A particle in a polyiamond of 45 triangles

·· ·· ·· ·· ▲A ·· ▲B ·· ·· ·· ·· ·· ··
·· ·· ▼C ▲D ▼E ▲F ▼G ▲H ·· ▲I ·· ▲J ··
·· ▼K ▲L ▼M ▲N ▼O ▲P ▼Q ▲R ▼S ▲T ▼U ▲V
·· ·· ▼W ▲X ▼Y ▲Z ▼a ▲b ▼c ▲d ▼e ·· ··
▲f ▼g ▲h ▼i ▲j ▼k ▲l ▼m ▲n ▼o ·· ·· ··
·· ·· ·· ·· ▼p ·· ▼q ▲r ▼s ·· ·· ·· ··

These equilateral triangles of side 1 are joined along their common edges. Bound the lowest eigenvalue λ₁ of the continuum −∇² with hard walls. Is the uncorrected Crouzeix–Raviart level a lower bound?

Bounds are rounded outwards (lower ones down, upper ones up), and the tabulated levels μ are rounded down. Gaps and percentages come from the printed numbers.

The area is 45√3/4, so Faber–Krahn gives λ₁ ≥ 0.9324. Along the three lattice directions, chord lengths ℓ are at most (6, 5, 5) in N and O; (5, 5, 5) in Y and n; (6, 5, 4) in P. Each chord costs at least π²/ℓ², |∇ψ|² is 2/3 of the three squared derivatives' sum, and no triangle, listed or not, has a smaller Σ1/ℓ² than the first, so λ₁ ≥ (2π²/3)(1/36 + 1/25 + 1/25) ≥ 0.7091.

Crouzeix–Raviart functions are linear on each triangle and match only at edge midpoints. Their lowest level μ obeys μu = 16u − 4s, where s sums u over the other edges of an edge's two triangles. By Collatz–Wielandt, the largest s/u for any positive u on the 54 inner edges bounds μ from below:

edge | u | s | s/u ≤
AE | 25 | 40 + 50 = 90 | 3.600
BG | 22 | 48 + 32 = 80 | 3.637
CD | 24 | 40 + 49 = 89 | 3.709
DE | 40 | 25 + 24 + 49 + 50 = 148 | 3.700
DM | 49 | 24 + 40 + 46 + 72 = 182 | 3.715
EF | 50 | 25 + 40 + 48 + 74 = 187 | 3.740
FG | 48 | 22 + 50 + 74 + 32 = 178 | 3.709
FO | 74 | 50 + 48 + 87 + 91 = 276 | 3.730
GH | 32 | 22 + 48 + 48 = 118 | 3.688
HQ | 48 | 32 + 81 + 65 = 178 | 3.709
IS | 21 | 48 + 28 = 76 | 3.620
JU | 6 | 16 + 6 = 22 | 3.667
KL | 21 | 46 + 29 = 75 | 3.572
LM | 46 | 49 + 21 + 29 + 72 = 171 | 3.718
LW | 29 | 21 + 46 + 41 = 108 | 3.725
MN | 72 | 49 + 46 + 87 + 87 = 269 | 3.737
NO | 87 | 74 + 72 + 87 + 91 = 324 | 3.725
NY | 87 | 72 + 87 + 73 + 92 = 324 | 3.725
OP | 91 | 74 + 87 + 81 + 98 = 340 | 3.737
PQ | 81 | 48 + 91 + 98 + 65 = 302 | 3.729
Pa | 98 | 91 + 81 + 99 + 94 = 365 | 3.725
QR | 65 | 48 + 81 + 48 + 65 = 242 | 3.724
RS | 48 | 21 + 65 + 65 + 28 = 179 | 3.730
Rc | 65 | 65 + 48 + 77 + 53 = 243 | 3.739
ST | 28 | 21 + 48 + 16 + 19 = 104 | 3.715
TU | 16 | 6 + 28 + 19 + 6 = 59 | 3.688
Te | 19 | 28 + 16 + 27 = 71 | 3.737
UV | 6 | 6 + 16 = 22 | 3.667
WX | 41 | 29 + 73 + 50 = 152 | 3.708
XY | 73 | 87 + 41 + 50 + 92 = 270 | 3.699
Xi | 50 | 41 + 73 + 28 + 45 = 187 | 3.740
YZ | 92 | 87 + 73 + 99 + 85 = 344 | 3.740
Za | 99 | 98 + 92 + 85 + 94 = 369 | 3.728
Zk | 85 | 92 + 99 + 61 + 66 = 318 | 3.742
ab | 94 | 98 + 99 + 77 + 76 = 350 | 3.724
bc | 77 | 65 + 94 + 76 + 53 = 288 | 3.741
bm | 76 | 94 + 77 + 62 + 51 = 284 | 3.737
cd | 53 | 65 + 77 + 27 + 29 = 198 | 3.736
de | 27 | 19 + 53 + 29 = 101 | 3.741
do | 29 | 53 + 27 + 28 = 108 | 3.725
fg | 3 | 9 | 3.000
gh | 9 | 3 + 28 = 31 | 3.445
hi | 28 | 50 + 9 + 45 = 104 | 3.715
ij | 45 | 50 + 28 + 61 + 29 = 168 | 3.734
jk | 61 | 85 + 45 + 29 + 66 = 225 | 3.689
jp | 29 | 45 + 61 = 106 | 3.656
kl | 66 | 85 + 61 + 62 + 38 = 246 | 3.728
lm | 62 | 76 + 66 + 38 + 51 = 231 | 3.726
lq | 38 | 66 + 62 + 13 = 141 | 3.711
mn | 51 | 76 + 62 + 28 + 24 = 190 | 3.726
no | 28 | 29 + 51 + 24 = 104 | 3.715
ns | 24 | 51 + 28 + 10 = 89 | 3.709
qr | 13 | 38 + 10 = 48 | 3.693
rs | 10 | 24 + 13 = 37 | 3.700

So μ ≥ 16 − 4×318/85 = 88/85, from Zk. Liu's bound 1/λ₁ ≤ 1/μ + (0.1893h)² allows for what such functions miss on triangles of side h. With h = 1 it gives λ₁ ≥ 0.9982. From above, take a continuous piecewise linear ψ with these values on the lattice with h = 1/2, where dots lie on the wall:

                     ·       ·
                   ·   ·   ·   ·
         ·   ·   ·   2   ·   2   ·       ·       ·
           ·   2   5   7   7   5   ·   ·   ·   ·   ·
     ·   ·   ·   7  11  13  12   8   ·   2   ·   0   ·
       ·   2   7  13  17  18  16  11   7   4   1   0   ·
         ·   5  11  17  20  20  17  13   8   3   ·   ·   ·
           ·   7  13  18  20  19  16  11   5   ·
     ·   ·   ·   7  13  16  17  16  12   6   ·
   ·   0   0   3   6   9  11  12  11   6   ·
 ·   ·   ·   ·   ·   3   ·   6   7   5   ·
                   ·   ·   ·   3   3   ·
                     ·       ·   ·   ·

With Σψ² = 7344 and Σψψ′ = 20174 over neighbouring pairs, λ₁ ≤ 32(22032 − 20174)/(22032 + 20174) ≤ 1.409. On finer meshes, the same two methods give:

h | edges | μ | lower | upper | gap/upper | time
1/2 | 243 | 1.2177 | 1.204 | 1.401 | 14% | 20 ms
1/4 | 1026 | 1.2646 | 1.2610 | 1.3366 | 5.7% | 30 ms
1/8 | 4212 | 1.28394 | 1.2830 | 1.3134 | 2.3% | 80 ms
1/16 | 17064 | 1.29204 | 1.2918 | 1.3044 | 0.97% | 1.0 s (also bounding λ₂ to λ₅)

Given λ₂ ≥ 2.78 from the last mesh, Lehmann–Goerisch with 4045 quartic functions narrows this to 1.298015 ≤ λ₁ ≤ 1.298070.

At h = 1, μ ≈ 1.102. With λ₁ ≈ 1.2980, and from h = 1 to 1/16, μ/λ₁ − 1 is −15%, −6.2%, −2.6%, −1.1% and −0.46%. So μ isn't seen to exceed λ₁ on these meshes, though only Liu's term guarantees a bound. That term accounts for 15% of the slack at h = 1/2 and 3.9% at 1/16.